Adsorbed layer on the honeycomb lattice, with V₁, V₂ and W

The infinite honeycomb lattice consists of the integer points (x, y) with x − y not divisible by 3, with metric R² = x² + xy + y². Each site has an occupation n = 0 or 1, and H = Σ V nᵢnⱼ + Σ W nᵢnⱼnₖ, counting each pair once, with couplings labelled by symmetry class. The particles model adatoms on the threefold hollows of a close-packed layer, ignoring any lower symmetry of the substrate. W acts on every image of the right triangle (−1,0), (1,0), (0,1) (6 per site).

class | R² | example | pairs per site
1 | 1 | (1,0) to (0,1) | 3/2
2 | 3 | (2,0) to (0,1) | 3

Bound the least energy per site E₀ at each coverage θ from 0 to 1, for (V₁, V₂, W) = (20, 17, −3), (4, −1, 1), (10, −3, 1), (8, 7, 2) and (3, 3, 1).

With spatial averages θ = ⟨n⟩, P = ⟨nᵢnⱼ⟩ and T = ⟨nᵢnⱼnₖ⟩, the energy per site is E = (3/2)V₁P₁ + 3V₂P₂ + 6WT. An inequality that holds in every state of a small cluster can be averaged over all the cluster's symmetry images. That makes it a linear constraint on these moments in any configuration, periodic or not. Below, a, b, c, … are the values on a cluster's sites, in order, and brackets give the classes of their pairs. Coexisting domains of two structures attain the chord between their points (θ, E). Kanamori's method proves a chord to be E₀ by writing E minus the chord as a sum of nonnegative terms.

For (20, 17, −3), E = 30P₁ + 51P₂ − 18T. A search of periodic cells suggests these structures, with moments (θ, P₁, P₂, T):
I: the empty lattice; (0, 0, 0, 0); E = 0
II: particles only at (0,1), (2,1), with periods (2,2), (−2,4) (8-site 2×2 cell); (1/4, 0, 0, 0); E = 0
III: particles only where x ≡ 0 mod 3 (6-site √3×√3 cell); (1/3, 1/9, 0, 0); E = 10/3
IV: particles only where x + y ≡ 0 mod 2 (4-site cell); (1/2, 1/6, 1/6, 1/6); E = 21/2
V: vacancies only at (0,1), (2,1), with periods (2,2), (−2,4) (8-site 2×2 cell); (3/4, 1/2, 1/2, 1/2); E = 63/2
VI: the full lattice; (1, 1, 1, 1); E = 63

On the right triangle a (−1,0), b (1,0), c (0,1) [ac in class 2; abc in T], L₁ = ⟨ac(1−b)⟩ = P₂ − T ≥ 0.
Chord I–II is exact, as E = 18L₁ + 30P₁ + 33P₂ ≥ 0.
On the centred triangle a (1,−1), b (1,0), c (2,0), d (0,1) [ab, bc, bd in class 1; ac, ad, cd in 2], the integer N = a+b+c+d has ⟨N⟩ = 4θ and ⟨N²⟩ = 4θ + 6P₁ + 6P₂, so (N−1)(N−2) ≥ 0 gives L₂ = 1 − 4θ + 3P₁ + 3P₂ ≥ 0.
Chord II–III is exact, as E − (40θ − 10) = 18L₁ + 10L₂ + 3P₂ ≥ 0.
On (2,0), (0,1), (1,2) [all pairs in class 2], (a+b+c−1)(a+b+c−2) ≥ 0 gives L₃ = 1 − 3θ + 3P₂ ≥ 0.
Chord III–IV is exact, as E − (43θ − 11) = 18L₁ + 10L₂ + L₃ ≥ 0.
On the sites of L₂, N = a+b+c+d has ⟨N⟩ = 4θ and ⟨N²⟩ = 4θ + 6P₁ + 6P₂, so (N−2)(N−3) ≥ 0 gives L₄ = 3 − 8θ + 3P₁ + 3P₂ ≥ 0.
On a (1,−1), b (−1,0), c (1,0), d (2,0), e (0,1), add these lines, whose means follow the arrows:
  −2(b + c) − 4(a + d + e) → −16θ
  2cd + ac + ce → 4P₁
  2(ab + ad + ae + be + de) → 10P₂
  −(abc + bce) → −2T
Over 2⁵ states the least sum is −6, so L₅ = 3 − 8θ + 2P₁ + 5P₂ − T ≥ 0.
Chord IV–V is exact, as E − (84θ − 63/2) = (33/2)L₁ + 9L₄ + (3/2)L₅ ≥ 0.
On (2,0), (0,1) [in class 2], L₆ = ⟨(1−a)(1−b)⟩ = 1 − 2θ + P₂ ≥ 0.
On (1,0), (0,1) [in class 1], L₇ = ⟨(1−a)(1−b)⟩ = 1 − 2θ + P₁ ≥ 0.
Chord V–VI is exact, as E − (126θ − 63) = 18L₁ + 33L₆ + 30L₇ ≥ 0.

So at chemical potential μ the ground state has θ = 1/4 for 0 < μ < 40, θ = 1/3 for 40 < μ < 43, θ = 1/2 for 43 < μ < 84 and θ = 3/4 for 84 < μ < 126. A linear program at fixed θ also bounds E₀, starting from the range that the one-site moment leaves each term alone (Fréchet's inequalities). The table gives its bound at the θ of II, III, IV and V as larger clusters are admitted, and the worst gap there, relative to the 15/2 by which IV beats a random arrangement with the same θ, which has E = 18.

θ | 1/4 | 1/3 | 1/2 | 3/4 | gap
each term alone (Fréchet) | −9/2 | −6 | −9 | 27 | 260%
plus L on ≤ 3 sites | 0 | 0 | 11/2 | 63/2 | 67%
plus L on ≤ 4 sites | 0 | 10/3 | 21/2 | 63/2 | 0
plus L on ≤ 5 sites | 0 | 10/3 | 21/2 | 63/2 | 0

For (4, −1, 1), E = 6P₁ − 3P₂ + 6T. The candidates are:
I: θ = 0, E = 0
VII: particles only where x − y ≡ 2 mod 3 (2-site cell); (1/2, 0, 1/2, 0); E = −3/2
VIII: vacancies only at (1,0), (0,2), with periods (3,0), (0,3) (6-site √3×√3 cell); (2/3, 1/3, 1/2, 1/6); E = 3/2
IX: vacancies only at (0,1), with periods (3,0), (0,3) (6-site √3×√3 cell); (5/6, 2/3, 2/3, 1/2); E = 5
VI: θ = 1, E = 9

On (−1,0), (1,0), (0,1) [bc in 1; ac in 2; abc in T], L₈ = ⟨c(1−a)(1−b)⟩ = θ − P₁ − P₂ + T ≥ 0.
Chord I–VII is exact, as E + 3θ = 3L₈ + 9P₁ + 3T ≥ 0.
On the rectangle a (0,−1), b (−1,0), c (1,0), d (0,1), add:
  −(a + b + c + d) → −4θ
  abc + abd + acd + bcd → 4T
Over 2⁴ states the least sum is −2, so L₉ = 1 − 2θ + 2T ≥ 0.
Chord VII–VIII is exact, as E − (18θ − 21/2) = 9L₇ + 3L₈ + (3/2)L₉ ≥ 0.
On the regular hexagon a (1,0), b (2,0), c (0,1), d (2,1), e (0,2), f (1,2), add:
  −10(a + b + c + d + e + f) → −60θ
  2(ab + ac + bd + ce + df + ef) → 12P₁
  2(ad + ae + bc + bf + cf + de) → 12P₂
  abe + abf + acd + acf + adf + aef + bcd + bce + bde + bef + cde + cdf → 12T
Over 2⁶ states the least sum is −28, so L₁₀ = 7 − 15θ + 3P₁ + 3P₂ + 3T ≥ 0.
Chord VIII–IX is exact, as E − (21θ − 25/2) = 9L₇ + (9/2)L₈ + (1/2)L₁₀ ≥ 0.
Chord IX–VI is exact, as E − (24θ − 15) = 3L₆ + 12L₇ + 6L₈ ≥ 0.
So θ = 1/2 for −3 < μ < 18, θ = 2/3 for 18 < μ < 21 and θ = 5/6 for 21 < μ < 24.

For (10, −3, 1), E = 15P₁ − 9P₂ + 6T. The candidates are:
I: θ = 0, E = 0
VII: θ = 1/2, E = −9/2
VI: θ = 1, E = 12

On the sites of L₆, L₁₁ = ⟨b(1−a)⟩ = θ − P₂ ≥ 0.
Chord I–VII is exact, as E + 9θ = 9L₁₁ + 15P₁ + 6T ≥ 0.
Chord VII–VI is exact, as E − (33θ − 21) = 21L₇ + 6L₈ + 3L₁₁ ≥ 0.
So θ = 1/2 for −9 < μ < 33.

For (8, 7, 2), E = 12P₁ + 21P₂ + 12T. The candidates are:
I: θ = 0, E = 0
II: θ = 1/4, E = 0
III: θ = 1/3, E = 4/3
X: particles only where 4x − y ≡ 1, 2, 4, 11 mod 12 (8-site cell); (1/2, 1/6, 1/6, 1/12); E = 13/2
XI: vacancies only where x ≡ 0 mod 3 (6-site √3×√3 cell); (2/3, 4/9, 1/3, 2/9); E = 15
IX: θ = 5/6, E = 28
VI: θ = 1, E = 45

Chord I–II is exact, as E = 12P₁ + 21P₂ + 12T ≥ 0.
Chord II–III is exact, as E − (16θ − 4) = 4L₂ + 9P₂ + 12T ≥ 0.
On a (0,−1), b (1,−1), c (−1,0), d (1,0), e (2,0), f (−1,1), g (0,1), k (0,2), add:
  −3(a + c) − 4(e + k) − 6(b + f) − 9(d + g) → −44θ
  6dg + 4(de + gk) + 3(bd + fg) + 2ac + ab + cf → 24P₁
  4(be + dk + eg + fk) + 3(bg + df) + 2(ad + cg) + af + bc → 28P₂
  3(bdf + bfg) + 2(abg + afg + bcd + cdf) + abf + adg + bcf + cdg − (acd + acg) → 16T
Over 2⁸ states the least sum is −12, so L₁₂ = 3 − 11θ + 6P₁ + 7P₂ + 4T ≥ 0.
On a (1,−1), b (−1,0), c (1,0), d (2,0), e (−1,1), f (0,1), g (0,2), k (1,2), add:
  −(a + b + c + d + e + g + k) − 3f → −10θ
  cf + ef + fg → 3P₁
  ab + af + bf + df + dk + eg + fk → 7P₂
  ace + bce + cdg + cgk → 4T
Over 2⁸ states the least sum is −3, so L₁₃ = 3 − 10θ + 3P₁ + 7P₂ + 4T ≥ 0.
Chord III–X is exact, as E − (31θ − 9) = L₁₂ + 2L₁₃ ≥ 0.
On the sites of L₁₀, add:
  −7(a + b + c + d + e + f) → −42θ
  2(ab + ac + bd + ce + df + ef) → 12P₁
  2(ad + ae + bc + bf + cf + de) → 12P₂
  abe + abf + acd + acf + adf + aef + bcd + bce + bde + bef + cde + cdf → 12T
Over 2⁶ states the least sum is −16, so L₁₄ = 8 − 21θ + 6P₁ + 6P₂ + 6T ≥ 0.
Chord X–XI is exact, as E − (51θ − 19) = 3L₃ + 2L₁₄ ≥ 0.
Chord XI–IX is exact, as E − (78θ − 37) = 9L₆ + 4L₁₀ ≥ 0.
Chord IX–VI is exact, as E − (102θ − 57) = 33L₆ + 24L₇ + 12L₈ ≥ 0.
So θ = 1/4 for 0 < μ < 16, θ = 1/3 for 16 < μ < 31, θ = 1/2 for 31 < μ < 51, θ = 2/3 for 51 < μ < 78 and θ = 5/6 for 78 < μ < 102.

For (3, 3, 1), E = (9/2)P₁ + 9P₂ + 6T. The candidates are:
I: θ = 0, E = 0
II: θ = 1/4, E = 0
III: θ = 1/3, E = 1/2
X: θ = 1/2, E = 11/4
XI: θ = 2/3, E = 19/3
XII: vacancies only at (1,0), (0,1), with periods (2,2), (−2,4) (8-site 2×2 cell); (3/4, 7/12, 1/2, 1/3); E = 73/8
IX: θ = 5/6, E = 12
VI: θ = 1, E = 39/2

Chord I–II is exact, as E = (9/2)P₁ + 9P₂ + 6T ≥ 0.
Chord II–III is exact, as E − (6θ − 3/2) = (3/2)L₂ + (9/2)P₂ + 6T ≥ 0.
On a (0,−1), b (1,−1), c (−1,0), d (1,0), e (2,0), f (−1,1), g (0,1), k (2,1), l (0,2), m (1,2), add:
  −3(a + c + k + m) − 6(b + e + f + l) − 10(d + g) → −56θ
  4dg + 3(bd + de + fg + gl) + 2(ac + km) + ab + cf + ek + lm → 24P₁
  4(be + fl) + 3(bg + df + dl + eg) + 2(ad + cg + dk + gm) + af + bc + em + kl → 32P₂
  3(bdf + bfg + del + egl) + 2(abg + afg + bcd + cdf + dem + dlm + egk + gkl) + abf + adg + bcf + cdg + dgk + dgm + ekl + elm − (acd + acg + dkm + gkm) → 32T
Over 2¹⁰ states the least sum is −16, so L₁₅ = 2 − 7θ + 3P₁ + 4P₂ + 4T ≥ 0.
Chord III–X is exact, as E − ((27/2)θ − 4) = L₃ + (3/2)L₁₅ ≥ 0.
On a (3,−2), b (1,−1), c (−1,0), d (1,0), e (2,0), f (0,1), g (2,1), k (0,2), l (1,2), add:
  −(b + d) − 3(g + k + l) − 4(e + f) → −19θ
  eg + fk + gl + kl − bd → 3P₁
  2ef + be + bf + dg + dk + el + fl + gk → 9P₂
  ek + fg − (ad + cd) → 0, in a further class 3, with R² = 4
  abd + ade + bcd + cdf + del + dfl → 6T
Over 2⁹ states the least sum is −7, so L₁₆ = 7 − 19θ + 3P₁ + 9P₂ + 6T ≥ 0.
Chord X–XI is exact, as E − ((43/2)θ − 8) = (1/4)L₄ + (1/4)L₁₄ + (3/4)L₁₆ ≥ 0.
On the sites of L₂, N = a−b+c+d has ⟨N⟩ = 2θ and ⟨N²⟩ = 4θ − 6P₁ + 6P₂, so (N−1)(N−2) ≥ 0 gives L₁₇ = 1 − θ − 3P₁ + 3P₂ ≥ 0.
Chord XI–XII is exact, as E − ((67/2)θ − 16) = (3/2)L₆ + 2L₁₀ + (1/2)L₁₇ ≥ 0.
Chord XII–IX is exact, as E − ((69/2)θ − 67/4) = (9/2)L₆ + (3/4)L₈ + (7/4)L₁₀ ≥ 0.
Chord IX–VI is exact, as E − (45θ − 51/2) = 15L₆ + (21/2)L₇ + 6L₈ ≥ 0.
So θ = 1/4 for 0 < μ < 6, θ = 1/3 for 6 < μ < 27/2, θ = 1/2 for 27/2 < μ < 43/2, θ = 2/3 for 43/2 < μ < 67/2, θ = 3/4 for 67/2 < μ < 69/2 and θ = 5/6 for 69/2 < μ < 45.

The searches whose results were kept took 1 s.